Effective mass along ∇x from the ground state's density, in a tetragonal lattice with space group P4₃

In the infinite continuum, H = −∇² + (∇²√ρ)/√ρ has ground state √ρ, where

ρ = 1 − 0.3 C₁ + 0.2 C₂
C₁ = sin x sin z + sin y cos z
C₂ = sin(x + y) sin z − sin(x − y) cos z

The coordinates are the phases of the reciprocal basis vectors, in which ∇² = ∂x² + ∂y² + 0.75∂z². For small k along ∇x the lowest band is φ|k|². Bound φ = m/m*, which is also a mean-field condensate's superfluid fraction at this density.

Bounds are rounded outwards (lower ones down, upper ones up). Percentages come from the printed numbers.

For periodic u, the state √ρ exp(iκ(x + u)) has energy κ²J, where J = ⟨ρ|∇(x + u)|²⟩ is a mean over the cell. The best u is exact to order κ², so φ = min J. Subdividing the cell proves 0.42 ≤ ρ ≤ 1.58, so φ ≥ 0.42. By Cauchy–Schwarz, any conserved current also gives a lower bound. A uniform one gives φ ≥ 1/⟨1/ρ⟩ ≥ 0.92, and straight streamlines (Leggett) the mean of each line's harmonic mean, φ ≥ 0.95. At fixed x, ρ averages to 1, so no u(x) improves on φ ≤ 1.

Any u has a residual r = ∇·ρ∇(x + u), and correcting it would lower J by exactly ⟨r (−∇·ρ∇)⁻¹ r⟩. Replacing ρ there by its extremes puts the minimum between J − R/0.42 and J − R/1.58, where R = ⟨r (−∇²)⁻¹ r⟩. These 25 waves are needed, with −∇²f = tf:

wave | t | mean square
f₁ = cos x sin z | 1.75 | 1/4
f₂ = cos(x + y) sin z | 2.75 | 1/4
f₃ = cos(x − y) cos z | 2.75 | 1/4
f₄ = sin x | 1 | 1/2
f₅ = sin y | 1 | 1/2
f₆ = sin 2x | 4 | 1/2
f₇ = sin x sin 2z | 4 | 1/4
f₈ = sin x cos 2z | 4 | 1/4
f₉ = sin y sin 2z | 4 | 1/4
f₁₀ = sin y cos 2z | 4 | 1/4
f₁₁ = sin(2x + y) | 5 | 1/2
f₁₂ = sin(x + y) sin 2z | 5 | 1/4
f₁₃ = sin(x − y) sin 2z | 5 | 1/4
f₁₄ = sin(x − 2y) | 5 | 1/2
f₁₅ = sin 2x sin 2z | 7 | 1/4
f₁₆ = sin 2x cos 2z | 7 | 1/4
f₁₇ = sin 2y sin 2z | 7 | 1/4
f₁₈ = sin(2x + 2y) | 8 | 1/2
f₁₉ = sin(2x + y) cos 2z | 8 | 1/4
f₂₀ = sin(2x − y) sin 2z | 8 | 1/4
f₂₁ = sin(2x − 2y) | 8 | 1/2
f₂₂ = sin(x + 2y) sin 2z | 8 | 1/4
f₂₃ = sin(x − 2y) cos 2z | 8 | 1/4
f₂₄ = sin(2x + 2y) cos 2z | 11 | 1/4
f₂₅ = sin(2x − 2y) cos 2z | 11 | 1/4

∇x·∇C₁ = f₁ and ∇x·∇C₂ = f₂ − f₃. So u = 0 has r = −0.3 f₁ + 0.2 f₂ − 0.2 f₃ and R = 0.3²×(1/4)/1.75 + 0.2²×(1/4)/2.75 + 0.2²×(1/4)/2.75 ≈ 0.02013, giving 0.952 ≤ φ ≤ 0.988. Next vary u in f₁, f₂ and f₃.

−∇·(C₁∇f₁) = (1/2) f₆ + (5/8) f₁₂ − (5/8) f₁₃ − (7/8) f₁₆
−∇·(C₂∇f₁) = (3/8) f₉ − (3/8) f₁₀ + (1/2) f₁₁ − (7/8) f₁₉ − (7/8) f₂₀
−∇·(C₁∇f₂) = −(1/4) f₅ − (5/8) f₇ + (5/8) f₁₀ + (3/4) f₁₁ − (9/8) f₁₉ + (9/8) f₂₂
−∇·(C₂∇f₂) = −(7/8) f₁₅ + (7/8) f₁₇ + f₁₈ − (11/8) f₂₄
−∇·(C₁∇f₃) = (1/4) f₄ + (5/8) f₈ + (5/8) f₉ − (3/4) f₁₄ + (9/8) f₂₀ − (9/8) f₂₃
−∇·(C₂∇f₃) = (7/8) f₁₅ + (7/8) f₁₇ − f₂₁ − (11/8) f₂₅

With coefficients c₁, c₂ and c₃, J = 1 + 0.15 c₁ − 0.1 c₂ + 0.1 c₃ + 0.4375 c₁² + 0.6875 c₂² + 0.6875 c₃². Near its minimum, u = −0.17 f₁ + 0.07 f₂ − 0.07 f₃ has J ≈ 0.97988 and
r = −0.0025 f₁ + 0.0075 f₂ − 0.0075 f₃ − 0.00525 f₄ − 0.00525 f₅ − 0.0255 f₆ − 0.013125 f₇ − 0.013125 f₈ − 0.000375 f₉ + 0.000375 f₁₀ + 0.03275 f₁₁ − 0.031875 f₁₂ + 0.031875 f₁₃ + 0.01575 f₁₄ + 0.0245 f₁₅ + 0.044625 f₁₆ − 0.014 f₁₈ − 0.053375 f₁₉ − 0.053375 f₂₀ − 0.014 f₂₁ + 0.023625 f₂₂ + 0.023625 f₂₃ + 0.01925 f₂₄ − 0.01925 f₂₅.
Then R ≈ 0.000722 (its largest parts being 15% from f₁₁, 12% from f₁₉ and 12% from f₂₀), so 0.9781 ≤ φ ≤ 0.9795. The best u has the symmetry of ∇x·∇ρ, and all such waves up to a cutoff give:

symmetrized waves in u | J ≤ | φ ≥ | φ ≤ | width/(1 − φ) | time
14 with t ≤ 2.75 | 0.9799 | 0.9781 | 0.9794 | 6.2% | 0.9 ms
32 with t ≤ 5 | 0.97949 | 0.97854 | 0.97924 | 3.3% | 1 ms
74 with t ≤ 9.75 | 0.979108 | 0.978979 | 0.979074 | 0.45% | 2 ms
168 with t ≤ 16.75 | 0.9790514 | 0.9790408 | 0.9790486 | 0.037% | 3 ms
374 with t ≤ 28.75 | 0.97904655 | 0.97904581 | 0.97904636 | 0.0026% | 9 ms

So 1.02140209 ≤ m*/m ≤ 1.02140267. Second order in ρ − 1 gives 1 − 0.02013, which is provably too high, by about 3.9% of 1 − φ. Along ∇z, φ lies in [0.9742, 0.9743], so that direction is heavier.

Changing the modulation gives:

ρ | second order | certified φ
1 − 0.15 C₁ + 0.1 C₂ | 0.9950 | [0.9949, 0.9950]
1 + 0.2 C₂ | 0.9927 | [0.9926, 0.9927]
1 − 0.3 C₁ | 0.9871 | [0.9868, 0.9869]